Seven quantum particles joined as a network of 10 bonds: bounds from springs

Seven distinguishable particles of mass 1, except that number 2 has mass 2, move in the two-dimensional continuum at zero total momentum. They are bonded along 12, 16, 17, 23, 26, 27, 34, 45, 56, 57, and H = Σpᵢ²/2mᵢ + Σ_bonds v(r), with ħ = 1. Bound the ground-state energy E for v = −1/√r and v = r.

Bounds are rounded outwards (lower ones down, upper ones up), and the constants in their formulas in the safe direction. Percentages come from the printed numbers.

If the kinetic energy is at least Σap², with each p conjugate to its bond, then E is at least the sum of the lowest levels e(a) of ap² + v. The naive split divides each particle's 1/2m equally among its bonds. Any springs kr²/2 on the bonds give a split that wastes nothing: if their ground state has ⟨r²⟩ = D on a bond, then a = kD²/2 and p = Σₗ⟨rₗ·r⟩pₗ/⟨r²⟩ (optimized Hall–Post). In the tables D, a and e are rounded down in turn, and sums count each bond of a row. For k = 1 the normal modes' z = ω² solve (z − 3)(2z⁵ − 30z⁴ + 170z³ − 451z² + 553z − 248) = 0, and are 1.10, 1.84, 3, 3.39, 3.54, 5.14, so Σω = ΣD ≈ 10.1.
bonds | naive a | D | a
12 | 1/6 + 1/16 = 11/48 | 0.84230 | 0.35473
16, 17 | 1/6 + 1/6 = 1/3 | 1.02656 | 0.52691
23 | 1/16 + 1/4 = 5/16 | 1.01388 | 0.51397
26, 27 | 1/16 + 1/6 = 11/48 | 0.85774 | 0.36785
34 | 1/4 + 1/4 = 1/2 | 1.20020 | 0.72024
45 | 1/4 + 1/6 = 5/12 | 1.16804 | 0.68215
56, 57 | 1/6 + 1/6 = 1/3 | 1.06503 | 0.56714

For v = −1/√r, scaling gives e(a) ≥ −0.645655/a^(1/3). The best springs obey k ∝ 1/D^(5/4), solved by iteration (0.06 s) and rounded.
bond | naive e | e at k = 1 | tuned k | D | a | e
12 | −1.0551 | −0.9121 | 1 | 0.8956 | 0.4010 | −0.8756
16 (×2) | −0.9312 | −0.7994 | 0.72 | 1.1669 | 0.4901 | −0.8190
23 | −0.9515 | −0.8061 | 0.62 | 1.3129 | 0.5343 | −0.7957
26 (×2) | −1.0551 | −0.9012 | 0.94 | 0.9382 | 0.4137 | −0.8666
34 | −0.8135 | −0.7203 | 0.43 | 1.7613 | 0.6669 | −0.7391
45 | −0.8645 | −0.7335 | 0.45 | 1.6889 | 0.6417 | −0.7486
56 (×2) | −0.9312 | −0.7801 | 0.61 | 1.3340 | 0.5427 | −0.7916
Summing over bonds gives E ≥ −9.5196 (naive), −8.1334 (k = 1) and −8.1134 (tuned k). Parabolas α + 0.227 kr²/2 that touch v lie above it, so envelope theory gives Σα + Σω ≤ −9.8902 + 8.2990 × √0.227, and E ≤ −5.9361. A Gaussian with variances sD has ⟨H⟩ ≤ 2.0748/s − 9.8147/s^(1/4), so E ≤ −7.7842 at s = 0.8. Write it as exp(−ρ²/4s). Any function of this hyperradius ρ sees at most −0.69160∇² − 17.777/√ρ in 12 dimensions, the operator that reproduces those terms, so E ≤ −7.8473.
Thus −8.1134 ≤ E ≤ −7.8473. Relative to the best upper bound, the three splits fall short by 21%, 3.6% and 3.4%, and the envelope misses by 24%. Tuning the springs closes 7% of the gap left at k = 1.

For v = r, scaling gives e(a) ≥ 1.73721 a^(1/3). The best springs obey k ∝ 1/√D, solved by iteration (0.05 s) and rounded.
bond | naive e | e at k = 1 | tuned k | D | a | e
12 | 1.063 | 1.22975 | 1 | 0.85862 | 0.36861 | 1.24558
16 (×2) | 1.204 | 1.40312 | 0.9 | 1.06904 | 0.51428 | 1.39182
23 | 1.178 | 1.39154 | 0.89 | 1.08045 | 0.51948 | 1.39650
26 (×2) | 1.063 | 1.24473 | 0.99 | 0.87934 | 0.38275 | 1.26131
34 | 1.378 | 1.55720 | 0.81 | 1.32138 | 0.70714 | 1.54770
45 | 1.297 | 1.52925 | 0.82 | 1.28143 | 0.67324 | 1.52256
56 (×2) | 1.204 | 1.43796 | 0.87 | 1.13402 | 0.55941 | 1.43140
Summing over bonds gives E ≥ 11.858 (naive), 13.87936 (k = 1) and 13.88140 (tuned k). Parabolas α + 1.1 kr²/2 that touch v lie above it, so envelope theory gives Σα + Σω ≤ 5.055 + 9.580 × √1.1, and E ≤ 15.103. A Gaussian with variances sD has ⟨H⟩ ≤ 2.39498/s + 12.9352 √s, so E ≤ 13.934 at s = 0.516. Functions of its hyperradius see at most −0.798327∇² + 3.81259 ρ in 12 dimensions, so E ≤ 13.921.
Thus 13.88140 ≤ E ≤ 13.921. Relative to the best upper bound, the three splits fall short by 15%, 0.30% and 0.28%, and the envelope misses by 8.5%. Tuning the springs closes 5% of the gap left at k = 1.